Certifying the spin gap of decapentaene in the Hubbard model

The molecule is C₁₀H₁₂, with the SMILES C=CC=CC=CC=CC=C. Its 10 carbons, numbered in that order, have one π orbital each, and the nine bonds are 1–2–…–10. The Hamiltonian is H = −t Σ hᵢⱼ + U Σ nᵢ↑nᵢ↓, where hᵢⱼ = Σσ (c†ᵢσ cⱼσ + h.c.) hops along a bond. Here t = 1 and U = 2, so energies are in units of t.

For 10 π electrons in this finite lattice model, E(S) is the lowest energy with total spin S. Which spin lies lowest, and by how much?

Bounds are rounded outwards (lower ones down, upper ones up). Gaps and percentages come from the rounded numbers.

The Hückel levels are ±1.9190, ±1.6825, ±1.3097, ±0.8308 and ±0.2846, so 10 free electrons close a shell below a gap of 0.5692. Atom by atom, the frontier orbitals are (0.42, 0.12, −0.39, −0.23, 0.32, 0.32, −0.23, −0.39, 0.12, 0.42) at −0.2846 and (0.42, −0.12, −0.39, 0.23, 0.32, −0.32, −0.23, 0.39, 0.12, −0.42) at 0.2846. Atoms 1, 3, 5, 7 and 9 form one sublattice, against five in the other, so Lieb's theorem gives S = 0, but not the size of the gap. The table has the first four of the six possible spins.

S | multiplets | free electrons | E(S) ≤ (Lanczos vector)
0 | 19,404 | −12.05 | −7.908
1 | 29,700 | −11.48 | −7.530
2 | 12,375 | −9.82 | −6.385
3 | 1,925 | −7.20 | −4.615

The trial states suggest Δ = E(1) − E(0) ≈ 0.378, but a positive lower bound on Δ needs a lower bound on E(1) above −7.908. We minimize ⟨H⟩ over moments for which ⟨A†B⟩ is a positive semidefinite matrix, and verify the dual solution in interval arithmetic. The sector enters as ⟨A†Z⟩ = 0 for Z = Σnᵢ − 10 and the total Sᶻ − S and S⁺, which annihilate a multiplet's top state. Moments are averaged over particle–hole conjugation and the symmetry (1↔10, 2↔9, 3↔8, 4↔7, 5↔6). Rung 0 draws A and B from 1, cᵢσ, nᵢ, nᵢ↑nᵢ↓, cᵢ↑cᵢ↓ and the spins Sᵢ, and each later rung adds a family, all together with adjoints, spin-rotated images and i ↔ j.

rung | added | moments | seconds | E(0) ≥ | E(1) ≥ | Δ ≥ | Δ ≤
0 | – | 120 and 205 | 0.2 | −12.054 | −11.485 | −3.577 | 4.524
1 | nᵢ↓cᵢ↑ on the 10 atoms | 155 and 275 | 0.2 | −8.371 | −7.942 | −0.034 | 0.841
2 | Sᶻᵢcⱼ↑ + S⁻ᵢcⱼ↓ on the 9 bonds | 263 and 499 | 0.4 | −8.115 | −7.715 | 0.193 | 0.585
3 | Sᶻᵢcₖ↑ + S⁻ᵢcₖ↓ on the 8 pairs i, k two bonds apart | 416 and 811 | 1.3 | −8.028 | −7.675 | 0.233 | 0.498
4 | c†ⱼ↓cᵢ↑cᵢ↓ on the 9 bonds | 626 and 1245 | 2.7 | −8.021 | −7.660 | 0.248 | 0.491
5 | nᵢcⱼ↑ on the 9 bonds | 884 and 1783 | 7.9 | −7.968 | −7.598 | 0.310 | 0.438
6 | c†ᵢσ cⱼσ′ and cᵢσ cⱼσ′ on the 9 bonds | 1008 and 2057 | 12 | −7.968 | −7.596 | 0.312 | 0.438

Rung 2 is the first to prove Δ > 0, and the last bracket is 33% as wide as the expected gap. For the other spins, rung 1 without the condition on S⁺ gives E(S) ≥ −6.784 for all S ≥ 2. So the ground state is a singlet, and these bounds put every other spin at least 0.312 higher. The differences of each rung's two lower bounds, 0.429, 0.400, 0.353, 0.361, 0.370 and 0.372 from rung 1 on, are only estimates. At rung 6, a rotation-invariant mixture with only ⟨S²⟩ ≥ 2 has 1008 moments and gives E(1) ≥ −7.901, a loss of 0.305. Keeping Sᶻ = 1 but dropping the condition on S⁺ gives −7.596, with no loss at these digits.

Some uncertified moments at rung 6, beside the symmetry-averaged trial states', are:

moment | S = 0, optimum | S = 0, trial | S = 1, optimum | S = 1, trial
⟨Sᶻ₁⟩ | 0.000 | 0.000 | 0.224 | 0.231
⟨Sᶻ₂⟩ | 0.000 | 0.000 | −0.030 | −0.047
⟨Sᶻ₃⟩ | 0.000 | 0.000 | 0.172 | 0.191
⟨Sᶻ₄⟩ | 0.000 | 0.000 | 0.028 | 0.015
⟨Sᶻ₅⟩ | 0.000 | 0.000 | 0.106 | 0.110
⟨h₁₂⟩ | 1.534 | 1.580 | 1.339 | 1.368
⟨h₂₃⟩ | 0.963 | 0.919 | 1.138 | 1.139
⟨h₃₄⟩ | 1.369 | 1.412 | 1.045 | 1.015
⟨h₄₅⟩ | 1.036 | 0.995 | 1.311 | 1.359
⟨h₅₆⟩ | 1.343 | 1.386 | 0.968 | 0.914
electrons per orbital at −0.8308 | 1.887 | 1.892 | 1.833 | 1.871
electrons per orbital at −0.2846 | 1.719 | 1.798 | 1.071 | 1.028
electrons per orbital at 0.2846 | 0.281 | 0.202 | 0.929 | 0.972
electrons per orbital at 0.8308 | 0.113 | 0.108 | 0.167 | 0.129

For other values of U the first rungs give these lower bounds on Δ.

U | E(0) ≤ | E(1) ≤ | difference | rung 1 | rung 2 | rung 3 | rung 4 | rung 5 | rung 6
1 | −9.766 | −9.308 | 0.458 | 0.308 | 0.384 | 0.404 | 0.412 | 0.439 | 0.440
4 | −5.380 | −5.115 | 0.265 | −0.446 | −0.053 | 0.037 | 0.051 | 0.122 | 0.127
8 | −3.074 | −2.920 | 0.154 | −0.498 | −0.154 | −0.019 | −0.013 | 0.026 | 0.030
16 | −1.602 | −1.522 | 0.080 | −0.311 | −0.116 | −0.007 | −0.005 | 0.006 | 0.007